Proving the ground-state spin of a linear bridge between formally t₂g² and t₂g⁵ ions as the hopping varies

The cluster has eight orbitals and 11 electrons, with model parameters in eV:
- ion A: orbitals xz, yz and xy at ε = −4, with xz raised by 0.5; U = 6, J = 1
- ligand L: orbitals x and y at ε = −6; U = 3, J = 0.6
- ion B: orbitals xz, yz and xy at ε = −18, with xz raised by 0.5; U = 6, J = 1
Each atom has Σ εᵢnᵢ + U Σ nᵢ↑nᵢ↓, plus Kanamori's (U − 5J/2)nᵢnⱼ − 2J Sᵢ·Sⱼ + J(c†ᵢ↑c†ᵢ↓cⱼ↓cⱼ↑ + h.c.) for each pair of its orbitals. The hopping −t Σσ (c†ᵢσ cⱼσ + h.c.) has t = 0.7 for A(xz)–L(x), A(yz)–L(y), B(xz)–L(x) and B(yz)–L(y).

Let H(λ) be this Hamiltonian with every hopping multiplied by λ. E(S) is the finite model's lowest energy with 11 electrons and total spin S. Which spin is lowest at each point of 1.2 ≤ λ ≤ 2.4?

Lower bounds are rounded down, intervals where the spin is proved are rounded inwards, and those that contain a crossing outwards. Percentages come from the printed intervals.

Values on a grid prove nothing in between, but each E is a minimum of functions linear in λ, and so is concave. It therefore lies above the chord through any two lower bounds, between their points, and below the straight line ⟨H(λ)⟩ of any one trial state, whose slope is that state's hopping energy per unit λ. The lower bounds below come from verified Cholesky factorizations (the numbers of multiplets are 1008 for S = 1/2 and 504 for S = 3/2; 1.8 s in all), and the lines from the lowest state at each point, rounded upwards.

λ | E(1/2) ≥ | line above E(1/2) | E(3/2) ≥ | line above E(3/2) | other spins ≥
1.2 | −67.2357 | −65.9421 − 1.0778λ | −67.2569 | −65.8978 − 1.1324λ | −64.9443
1.5 | −67.5819 | −65.7447 − 1.2247λ | −67.6230 | −65.6687 − 1.3027λ | −65.3448
1.62 | −67.7622 | −64.47 − 2.0321λ | −67.7829 | −65.5755 − 1.3625λ | −65.5115
1.7 | −67.9272 | −64.3712 − 2.0917λ | −67.8934 | −65.513 − 1.4002λ | −65.6242
2.4 | −69.5339 | −63.6258 − 2.4616λ | −68.9741 | −64.9607 − 1.6722λ | −66.6555

The lines above E(1/2) from λ = 1.7 and 2.4 meet at λ ≈ 2.01514, at a height of −68.5863. The nearest rival chord, under E(3/2), is at −68.3799 there and clears both ends too, so S = 1/2 on that whole interval. Between λ = 1.62 and 1.7, the chord under E(1/2) minus the line −65.5755 − 1.3625λ above E(3/2) goes from 0.02055 to −0.03545, which gives S = 3/2 from 1.62 up to 1.6493. Between λ = 1.7 and 1.62, the chord under E(3/2) minus the line −64.3712 − 2.0917λ above E(1/2) goes from 0.03369 to −0.023146, which gives S = 1/2 from 1.7 down to 1.653. The points were chosen one at a time, each near the middle of a long stretch that was still open. Using every interval's chords and the lines from its two ends, they decide this much:

point added | proved | share of the range left open
1.2 and 2.4 | S = 3/2 on (1.2, 1.22); S = 1/2 on (1.86, 2.4) | 53%
1.5 | S = 3/2 on (1.2, 1.54); S = 1/2 on (1.82, 2.4) | 23%
1.7 | S = 3/2 on (1.2, 1.596); S = 1/2 on (1.655, 2.4) | 4.9%
1.62 | S = 3/2 on (1.2, 1.6493); S = 1/2 on (1.6522, 2.4) | 0.24%

The quartet and the doublet cross somewhere in 1.6493 ≤ λ ≤ 1.6522. At λ = 1.62 their lines' slopes are −1.3625 and −2.0321, so raising λ favours the doublet.